Anisotropic chiral two-photon Rabi model with a Stark term: lowest level of a sector

A doublet (σz = ±1, σ₊ = σ₋† = |↑⟩⟨↓|) couples to untruncated oscillators a and b. In units of a's quantum,
H = a†a + b†b + 2.5σz − 0.1σz a†a + 0.3(a²σ₊ + a†²σ₋) + 0.6(b†²σ₊ + b²σ₋).
Enclose the lowest energy E among the states that H connects to |0,0,↓⟩ (no quanta in a, none in b).

Bounds are rounded outwards (lower ones down, upper ones up). Gaps, misses and percentage errors come from the printed numbers.

a²σ₊ annihilates |0,0,↓⟩, and b†²σ₊ and a†²σ₋ alternately generate |0,0,↓⟩, |0,2,↑⟩, |2,2,↓⟩, |2,4,↑⟩, |4,4,↓⟩, …. In this chain d(n) = ⟨n|H|n⟩ and β(n) = ⟨n−1|H|n⟩², counting sites from 0.
|2j,2j,↓⟩: d(2j) = 2j + 2j − 2.5 + 0.1(2j) = 4.2j − 2.5, β(2j) = 0.09(2j)(2j−1).
|2j,2j+2,↑⟩: d(2j+1) = 2j + (2j+2) + 2.5 − 0.1(2j) = 3.8j + 4.5, β(2j+1) = 0.36(2j+2)(2j+1).
Thus d = −2.5, 4.5, 1.7, 8.3, 5.9, 12.1, 10.1, 15.9, … and β = 0, 0.72, 0.18, 4.32, 1.08, 10.8, 2.7, 20.16, ….

For any weight q > 0, a link can lower the energy by at most qψ(n)² + (β/q)ψ(n−1)², by a completed square. So H ≥ diag R, with R(n) = d(n) − q(n) − β(n+1)/q(n+1) and q(0) = 0. The weights q(2j) = 1.6(2j) and q(2j+1) = 1.6(2j+2) give
R(2j) = 4.2j − 2.5 − 1.6(2j) − 0.225(2j+1) = 0.55j − 2.725,
R(2j+1) = 3.8j + 4.5 − 1.6(2j+2) − 0.05625(2j+1) = 0.4875j + 1.24375.
So R = −2.725, 1.24375, −2.175, 1.73125, −1.625, … and E ≥ R(0) = −2.725.

Now keep sites 0 to 3 exact. Beyond site 3, R(n) ≥ R(4) = −1.625 ≥ x = −2.6022, so there the pivots of H − x, eliminated inwards by p(n) = d(n) − x − β(n+1)/p(n+1), are at least q(n). From q(4) = 6.4, rounding down:
p(3): 10.9022 − 1.08/6.4 → 10.7334
p(2): 4.3022 − 4.32/10.7334 → 3.8997
p(1): 7.1022 − 0.18/3.8997 → 7.056
p(0): 0.1022 − 0.72/7.056 → 0.0001
All are positive, so E ≥ −2.6022. The state ψ = (100, −12, 1) has Σψ² = 10145 and Σdψ² = −25000 + 648 + 1.7 = −24350.3, and the links subtract 2(1200√0.72 + 12√0.18) ≥ 2046.6, so ⟨H⟩ ≤ (−24350.3 − 2046.6)/10145 ≤ −2.6019.

The coupling lowers the level by S = d(0) − E ≈ 0.102. Each row is a separate certificate, whose pivots keep more digits than the worked ones.
last site kept | lower (pivots) | upper (chain cut there) | gap/S | time
1 | −2.60219 | −2.60138 | 0.0079 | 3 ms
2 | −2.60210 | −2.60198 | 0.0012 | 3 ms
3 | −2.6020426 | −2.6020414 | 1.2e-5 | 4 ms
4 | −2.60204237 | −2.60204223 | 1.4e-6 | 4 ms
5 | −2.6020423168 | −2.6020423150 | 1.8e-8 | 3 ms

The bound −2.725 misses by 121% of S, of which 46% is ⟨R⟩ − R(0) and 54% the dropped squares. Uncertified, ⟨a†a⟩ ≈ 3.50e-4, ⟨b†b⟩ ≈ 0.0289 and ⟨σz⟩ ≈ −0.971.

Second-order perturbation theory about site 0 gives −2.5 − 0.72/7 ≈ −2.60285714, which is too low by 0.80% of S. Fourth order adds (0.72/7²)(0.72/7 − 0.18/4.2) ≈ 0.00088163, and the sum, −2.60197551, is too high by 0.065% of S.

With the couplings scaled by λ, new round weights, and the miss and S taken from each row's upper bound:
λ | bound from the least R | E | its miss/S
0.25 | −2.51500 | [−2.50643, −2.50642] | 134%
0.5 | −2.5563 | [−2.5257, −2.5256] | 120%
1.5 | −3.040 | [−2.728, −2.727] | 138%
2 | −3.400 | [−2.903, −2.902] | 124%